The order of the low levels of two electrons on four charges 2/3 (line with spacings R, 3R/2 and R, R = 2.5 bohr)

Two electrons move in the continuum around fixed point charges: X(1), X(2), X(3) and X(4) lie on a line in that order, with spacings R, 3R/2 and R, where R = 2.5. In atomic units Ĥ = h₁ + h₂ + 1/r₁₂, with h = −∇²/2 − (2/3)/r_X(1) − (2/3)/r_X(2) − (2/3)/r_X(3) − (2/3)/r_X(4). Energies omit the Coulomb energy among the centres, 2·(4/9)/2.5 + (4/9)/3.75 + 2·(4/9)/6.25 + (4/9)/8.75 ≈ 0.667. The point group is D∞h, of whose rotations about the z axis only multiples of 45° are used to sort the states. Levels are numbered 1¹Σg⁺, 2¹Σg⁺, … in each sector. How much of their order can be proved?

Bounds are rounded outwards (lower ones down, upper ones up). Gaps come from the printed numbers.

The states of h below −0.196 are counted by the eigenvalues above 1 of its Birman–Schwinger kernel. Expanding that in 1540 Sturmians, with a bound on the rest, shows that eigenvalue number 24 is at most 0.969, so there are only 23: 5×σg + 4×σu + 3×πu + 2×πg + δg + δu. Gaussian orbitals |i⟩ approximate those, and πu + σg + σu + πg more allow for correlation. Bounds on their residuals prove h ≥ Σ eᵢ|i⟩⟨i| − 0.196(1 − P), where P projects on all 29. These are the main ones used below, with their radius about the centre of charge, their mean inverse distance from each kind of centre (which shows where they sit) and their e:

orbital | √⟨r²⟩ | ⟨1/r_X(1)⟩ | ⟨1/r_X(2)⟩ | e
1σg | 2.99 | 0.31 | 0.50 | −0.8018
1σu | 3.65 | 0.38 | 0.44 | −0.7357
2σg | 4.33 | 0.40 | 0.32 | −0.5454
1πu | 4.18 | 0.21 | 0.28 | −0.4383
2σu | 4.9 | 0.34 | 0.37 | −0.4285

Without repulsion a configuration has its bare energy, the sum of its e. A state with an electron outside P is only known to lie above −0.8018 − 0.196 = −0.9978, a ceiling on every bound from these orbitals. Bazley's projection restores part of the repulsion: by Cauchy–Schwarz, 1/r₁₂ is at least the operator that is (Q r₁₂ Q)⁻¹ on a set Q of configurations and 0 elsewhere, so that replacement lowers every level. Here Q holds all 841 products, and the true Ĥ in the same space gives upper bounds (28 s). Each gap is relative to the level's distance below the one-electron ion at −0.802.

level | leading configuration (uncertified) | its bare energy | lower | upper | gap
1¹Σg⁺ | (1σg)² 62% | −0.8018 − 0.8018 = −1.6036 | −1.362 | −1.359 | 0.54%
1³Σu⁺ | 1σg 1σu 95% | −0.8018 − 0.7357 = −1.5375 | −1.354 | −1.351 | 0.55%
1¹Σu⁺ | 1σg 1σu 63% | −0.8018 − 0.7357 = −1.5375 | −1.184 | −1.174 | 2.7%
2¹Σg⁺ | (1σu)² 36% | −0.7357 − 0.7357 = −1.4714 | −1.160 | −1.147 | 3.8%
1³Σg⁺ | 1σg 2σg 88% | −0.8018 − 0.5454 = −1.3472 | −1.144 | −1.138 | 1.8%
2³Σu⁺ | 1σu 2σg 73% | −0.7357 − 0.5454 = −1.2811 | −1.087 | −1.080 | 2.5%
3¹Σg⁺ | 1σg 2σg 46% | −0.8018 − 0.5454 = −1.3472 | −1.067 | −1.049 | 7.3%
2¹Σu⁺ | 1σu 2σg 35% | −0.7357 − 0.5454 = −1.2811 | −1.051 | −1.035 | 6.9%
1³Πu | 1σg 1πu 84% | −0.8018 − 0.4383 = −1.2401 | −1.041 | −1.038 | 1.3%
1¹Πu | 1σg 1πu 73% | −0.8018 − 0.4383 = −1.2401 | −1.025 | −1.021 | 1.8%
1¹Πg | 1σu 1πu 47% | −0.7357 − 0.4383 = −1.1740 | −1.011 | −1.008 | 1.5%
3³Σu⁺ | 1σg 2σu 59% | −0.8018 − 0.4285 = −1.2303 | −1.007 | −1.000 | 3.5%
1³Πg | 1σu 1πu 46% | −0.7357 − 0.4383 = −1.1740 | −1.003 | −1.000 | 1.5%

The same calculation puts every other level at −0.998 or above, so exactly 5·1 + 2·2 + 4·3 + 2·6 = 33 states lie lower, counting each level's spin and spatial degeneracy. The proved order is 1¹Σg⁺ < 1³Σu⁺ < 1¹Σu⁺ < 2¹Σg⁺ < 1³Σg⁺ < 2³Σu⁺ < {3¹Σg⁺, 2¹Σu⁺, 1³Πu} < 1¹Πu < 1¹Πg < {3³Σu⁺, 1³Πg}, with chains of overlapping enclosures in braces. Within braces, 3¹Σg⁺ lies below 1³Πu.

Separate Temple–Lehmann bounds with correlated Gaussians narrow 1¹Σg⁺ to [−1.35985101, −1.35984848], 1³Σu⁺ to [−1.35216162, −1.35216019], 1¹Σu⁺ to [−1.1772824, −1.1772666] and 2¹Σg⁺ to [−1.151190, −1.151133].

Where one configuration makes up at least half of both a triplet and a singlet of the same symmetry, the best of these enclosures test Hund's rule. The means are those of the pure configuration in each spin:

configuration | levels | ⟨r₁₂⟩ | ⟨1/r₁₂⟩ | singlet − triplet | lower level
1σg 1σu | 1³Σu⁺, 1¹Σu⁺ | 5.62, 2.81 | 0.201, 0.475 | [0.17487779, 0.17489502] | triplet
1σg 1πu | 1³Πu, 1¹Πu | 5.02, 4.51 | 0.233, 0.286 | [0.013, 0.020] | triplet